Charge transfer with three strictly correlated electrons on 8 sites of a kagome lattice

A finite lattice model has three electrons, at most one per site. Along two unit vectors at 60°, the sites are A (2,0), B (4,0), C (0,1), D (1,1), E (2,1), F (3,1), G (2,2), H (2,3):

     A   B
  C D E F
       G
        H

The Coulomb pair energy 60/r is rounded to w = 60, 35, 30, 23, 20, 17, 17 at squared distances r² = 1, 3, 4, 7, 9, 12, 13. For 0 ≤ x ≤ 0.5 the mean occupations are ρ = A x, B 0.2 + x, C 0.3 + x, D 0.5 − x, E 0.6 − x, F 0.4, G 0.5 − x, H 0.5. A plan is a mixture of configurations (lists of occupied sites) with these means, and V(x) is the least mean repulsion of any plan.

The pair energies are
   B  C  D  E  F  G  H
A 30 35 60 60 35 30 20
B    17 23 35 60 30 23
C       60 30 20 23 17
D          60 30 35 23
E             60 60 30
F                60 35
G                   60

Lower bounds. For a potential u on the sites, let c be the least of repulsion minus summed u over the 56 configurations. Averaging over a plan gives V(x) ≥ c + Σ u_i ρ_i(x), a line of slope u_A + u_B + u_C − u_D − u_E − u_G. Each u below is optimal at the stated x, and a configuration that attains c is in brackets.
1. At x = 0, u = (34, 12, 0, 37, 74, 49, 52, 15) has c = 110 − 123 = −13 (AEH) and Σuρ = 118.4 − 117x, so V ≥ 105.4 − 117x.
2. At x = 0.5, u = (18, 25, 2, 14, 25, 40, 13, 0) has c = 73 − 43 = 30 (ABH) and Σuρ = 50.1 − 7x, so V ≥ 80.1 − 7x.
3. Lines 1 and 2 cross at x = 0.23, where u = (20, 5, 0, 18, 40, 33, 28, 0) has c = 90 − 53 = 37 (ABG) and Σuρ = 61.2 − 61x, so V ≥ 98.2 − 61x.
4. Lines 1 and 3 cross at x ≈ 0.13, where u = (22, 11, 0, 20, 55, 46, 48, 13) has c = 90 − 81 = 9 (ABG) and Σuρ = 94.1 − 90x, so V ≥ 103.1 − 90x.
5. Lines 2 and 3 cross at x ≈ 0.34, where u = (18, 5, 0, 14, 27, 22, 15, 0) has c = 73 − 23 = 50 (ABH) and Σuρ = 40.5 − 33x, so V ≥ 90.5 − 33x.
6. Lines 1 and 4 cross at x ≈ 0.09, where u = (33, 11, 0, 32, 68, 47, 50, 14) has c = 110 − 115 = −5 (AEH) and Σuρ = 109.8 − 106x, so V ≥ 104.8 − 106x.
7. Lines 3 and 4 cross at x ≈ 0.17, where u = (20, 11, 0, 18, 46, 39, 34, 6) has c = 90 − 65 = 25 (ABG) and Σuρ = 74.4 − 67x, so V ≥ 99.4 − 67x.
8. Lines 3 and 5 cross at x ≈ 0.28, where u = (20, 5, 0, 18, 31, 24, 19, 0) has c = 90 − 44 = 46 (ABG) and Σuρ = 47.7 − 43x, so V ≥ 93.7 − 43x.
9. Lines 1 and 6 cross at x ≈ 0.05, where u = (34, 12, 0, 34, 71, 49, 52, 15) has c = 110 − 120 = −10 (AEH) and Σuρ = 115.1 − 111x, so V ≥ 105.1 − 111x.
10. Lines 4 and 6 cross at x ≈ 0.11, where u = (22, 11, 0, 21, 57, 47, 50, 14) has c = 125 − 119 = 6 (AFG) and Σuρ = 97.7 − 95x, so V ≥ 103.7 − 95x.
11. Lines 4 and 7 cross at x ≈ 0.16, where u = (20, 11, 0, 18, 51, 44, 44, 11) has c = 90 − 75 = 15 (ABG) and Σuρ = 86.9 − 82x, so V ≥ 101.9 − 82x.
12. Lines 5 and 8 cross at x = 0.32, where u = (18, 5, 0, 16, 29, 24, 17, 0) has c = 90 − 42 = 48 (ACF) and Σuρ = 44.5 − 39x, so V ≥ 92.5 − 39x.

Upper bounds. At both ends, and wherever the highest line changes, a plan attains it:
x = 0: 0.4 DFH + 0.3 CEG + 0.2 BEG + 0.1 DEH costs 0.4·88 + 0.3·113 + 0.2·125 + 0.1·113 = 105.4.
Lines 1 and 9, x = 0.3/6 = 0.05: 0.35 DFH + 0.3 CEG + 0.1 BDG + 0.1 BEH + 0.05 AEH + 0.05 BEG + 0.05 CEF costs 0.35·88 + 0.3·113 + 0.1·88 + 0.1·88 + 0.05·110 + 0.05·125 + 0.05·110 = 99.55.
Lines 9 and 6, x = 0.3/5 = 0.06: 0.32 DFH + 0.3 CEG + 0.14 BEH + 0.12 BDG + 0.06 CEF + 0.04 AEH + 0.02 AFG costs 0.32·88 + 0.3·113 + 0.14·88 + 0.12·88 + 0.06·110 + 0.04·110 + 0.02·125 = 98.44.
Lines 6 and 10, x = 1.1/11 = 0.1: 0.2 BDG + 0.2 CEH + 0.2 DFH + 0.1 AFG + 0.1 BEH + 0.1 CEF + 0.1 CEG costs 0.2·88 + 0.2·77 + 0.2·88 + 0.1·125 + 0.1·88 + 0.1·110 + 0.1·113 = 94.2.
Lines 10 and 4, x = 0.6/5 = 0.12: 0.28 CEH + 0.24 BDG + 0.14 DFH + 0.12 AFG + 0.12 CEF + 0.08 BEH + 0.02 CFG costs 0.28·77 + 0.24·88 + 0.14·88 + 0.12·125 + 0.12·110 + 0.08·88 + 0.02·103 = 92.3.
Lines 4 and 11, x = 1.2/8 = 0.15: 0.25 CEH + 0.2 DFH + 0.15 ABG + 0.15 BDG + 0.15 CEF + 0.05 BEH + 0.05 CFG costs 0.25·77 + 0.2·88 + 0.15·90 + 0.15·88 + 0.15·110 + 0.05·88 + 0.05·103 = 89.6.
Lines 11 and 7, x = 2.5/15 = 1/6: 7/30 CEH + 7/30 DFH + 1/6 ABG + 1/6 CEF + 0.1 BDG + 1/15 BCG + 1/30 BEH costs (7/30)·77 + (7/30)·88 + (1/6)·90 + (1/6)·110 + 0.1·88 + (1/15)·70 + (1/30)·88 = 2647/30.
Lines 7 and 3, x = 1.2/6 = 0.2: 0.3 DFH + 0.2 ABG + 0.2 CEH + 0.1 BCE + 0.1 BCG + 0.1 CEF costs 0.3·88 + 0.2·90 + 0.2·77 + 0.1·82 + 0.1·70 + 0.1·110 = 86.
Lines 3 and 8, x = 4.5/18 = 0.25: 0.25 DFH + 0.2 BCE + 0.15 BCG + 0.15 CEH + 0.1 ABG + 0.1 AFH + 0.05 ACF costs 0.25·88 + 0.2·82 + 0.15·70 + 0.15·77 + 0.1·90 + 0.1·90 + 0.05·90 = 82.95.
Lines 8 and 12, x = 1.2/4 = 0.3: 0.2 AFH + 0.2 BCE + 0.2 BCG + 0.1 ACF + 0.1 BDH + 0.1 CEH + 0.1 DFH costs 0.2·90 + 0.2·82 + 0.2·70 + 0.1·90 + 0.1·69 + 0.1·77 + 0.1·88 = 80.8.
Lines 12 and 5, x = 2/6 = 1/3: 0.2 AFH + 0.2 BCE + 1/6 BCG + 1/6 BDH + 2/15 ACF + 1/15 CEH + 1/15 CFH costs 0.2·90 + 0.2·82 + (1/6)·70 + (1/6)·69 + (2/15)·90 + (1/15)·77 + (1/15)·72 = 79.5.
Lines 5 and 2, x = 10.4/26 = 0.4: 0.2 ABH + 0.2 ACF + 0.2 BCE + 0.2 CFH + 0.1 BCG + 0.1 BDH costs 0.2·73 + 0.2·90 + 0.2·82 + 0.2·72 + 0.1·70 + 0.1·69 = 77.3.
x = 0.5: 0.3 ACF + 0.3 BCH + 0.2 ABH + 0.1 BCE + 0.1 BCF costs 0.3·90 + 0.3·57 + 0.2·73 + 0.1·82 + 0.1·97 = 76.6.
Mixing neighbouring plans attains it in between, so V is exact throughout. Its greatest sag below its end-to-end chord is 8.05, and relative to that the largest gap was 71% with 2 lines, 21% with 3 or 4, 5.6% with 5 to 7, 1.1% with 8 to 10 and 0.99% with 11.

At a kink two potentials are optimal, so their difference stops a combination of counts n from fluctuating:
x | slope | in every optimal plan
0.05 | −117 → −111 | n(DE) = 1
0.06 | −111 → −106 | 2n(C) + n(ABH) − n(E) = 1
0.1 | −106 → −95 | n(ADE) = 1
0.12 | −95 → −90 | n(ABC) − n(EG) = 0
0.15 | −90 → −82 | n(BC) − n(EG) = 0
1/6 | −82 → −67 | 2n(G) + n(EFH) = 2
0.2 | −67 → −61 | n(ACD) = 1
0.25 | −61 → −43 | n(EFG) = 1
0.3 | −43 → −39 | n(BCFH) = 2
1/3 | −39 → −33 | n(ABCH) = 2
0.4 | −33 → −7 | 10n(B) + 9n(F) + n(C) − n(EG) = 10, and also n(BF) = 1
For any bias b between −33 and −7, V(x) − bx is least at x = 0.4.